O(6) quantum rotors on the face-centred cubic lattice

Each site of the infinite face-centred cubic lattice has a unit vector n with 6 components, whose squared angular momentum L² has levels l(l + 4). A site has 12 neighbours.
H = ½ Σ L_i² − Σ_⟨ij⟩ n_i·n_j.
Bound the ground-state energy per site, e.

Bounds are rounded outwards (lower ones down, upper ones up). Gaps come from the printed bounds.

Write the coupling as −6n·γn, where the matrix γ has 1/12 on bonds. Then −1 ≤ γ ≤ 1, and dropping L² gives e ≥ −6. Next give each bond the share |γ_ij| of its ends' kinetic energy. Its ground state is rotation invariant, and there it is |γ_ij| times the pendulum L² − 12 cos θ, with cos θ = n_i·n_j, which is tridiagonal on the zonal harmonics C_l, since cos θ C_l = ((l + 4)C_(l+1) + l C_(l−1))/(2l + 4). Its off-diagonal entries are negative, so putting any positive numbers in place of the C_l bounds it by the least ratio of a row's value to its C_l. Successive ratios C_l/C_(l−1) = 0.305, 0.21, 0.152, 0.115, 0.105, 1, 1, … give at least −3.66. The shares add up to ½ per site, so e ≥ −1.830.

Completing a square gives L_i² ≥ div F_i − F_i² for any tangent field F_i. For a matrix B = b(γ), let F_i be the part of (Bn)_i tangent to the sphere, and s = n_i·(Bn)_i. Then L_i² ≥ 5(B_ii − s) + s² − (Bn)_i², and s² − 5s ≥ −25/4. What is left of H is a quadratic form in unit vectors, which its extreme eigenvalue bounds, so
e ≥ (5/2) tr b − 25/8 − ½ max(b² + 12γ),
with the trace taken per site and the maximum over −1 ≤ γ ≤ 1. Closed walks give tr γ² = 12/12² = 1/12, tr γ³ = 48/12³ = 1/36, tr γ⁴ = 540/12⁴, tr γ⁵ = 4320/12⁵ and tr γ⁶ = 42240/12⁶, while tr γ = 0.
b = 3.41 − 1.76γ has tr b = 3.41 and b² + 12γ = 11.6281 − 0.0032γ + 3.0976γ² ≤ 14.729, so e ≥ −1.965.
b = 3.5 − 1.83γ − 1.14γ² has tr b = 3.405 and b² + 12γ = 12.25 − 0.81γ − 4.6311γ² + 4.1724γ³ + 1.2996γ⁴ ≤ 12.284, so e ≥ −0.755.
b = 3.49 − 1.74γ − 0.82γ² − 0.5γ³ has tr b ≈ 3.40778 and b² + 12γ = 12.1801 − 0.1452γ − 2.696γ² − 0.6364γ³ + 2.4124γ⁴ + 0.82γ⁵ + 0.25γ⁶ ≤ 12.185, so e ≥ −0.699.
The spherical model's b = √(12 − 12γ) has tr b ≥ 3.4132 by Gauss quadrature, so e ≥ −0.592, which is the spin-wave energy less 25/8.

From above, independent rotors with |ψ|² = exp(κ cos θ) have ⟨cos θ⟩ = m(κ) = I₃(κ)/I₂(κ) and energy (5/8)κm − 6m². At κ = 3.8, m = 0.5031 and e ≤ −0.323. The bound from a Jastrow state, |ψ|² = exp(−0.31 × potential energy), is only −0.151. If |ψ|² is the distribution of the directions of correlated Gaussian vectors, the bound is only −0.306.

The table collects the lower bounds, by the degree of b. Gaps to −0.323 are relative to the best trial state's |e|, 0.323.
method | e ≥ | gap | seconds
single bonds | −1.830 | 467% | –
degree 1 | −1.965 | 508% | 0.005
degree 2 | −0.755 | 134% | 0.007
degree 3 | −0.699 | 116% | 0.01
degree 5 | −0.617 | 91% | 0.02
degree 8 | −0.597 | 85% | 0.08
square root | −0.592 | 83% | 0.1
So −0.592 ≤ e ≤ −0.323. Second-order perturbation theory gives −(6 × 1)/30 ≈ −0.200, above a trial state. Spin waves give −6 + 5/2 × 3.413 ≈ 2.53, above a trial state.

With the coupling scaled, and the better lower bound's gap relative to the size of the upper bound:
factor | e ≥ (bonds) | e ≥ (square root) | e ≤ | state | gap
1/8 | −0.03729 | −0.00392 | −0.00310 | Jastrow | 26%
1/4 | −0.1461 | −0.0165 | −0.0121 | Jastrow | 36%
1/2 | −0.5462 | −0.0744 | −0.0492 | Gaussian | 51%
2 | −5.34 | −3.06 | −2.65 | product | 15%
4 | −13.77 | −10.06 | −9.54 | product | 5.5%
16 | −73.62 | −65.00 | −64.19 | product | 1.3%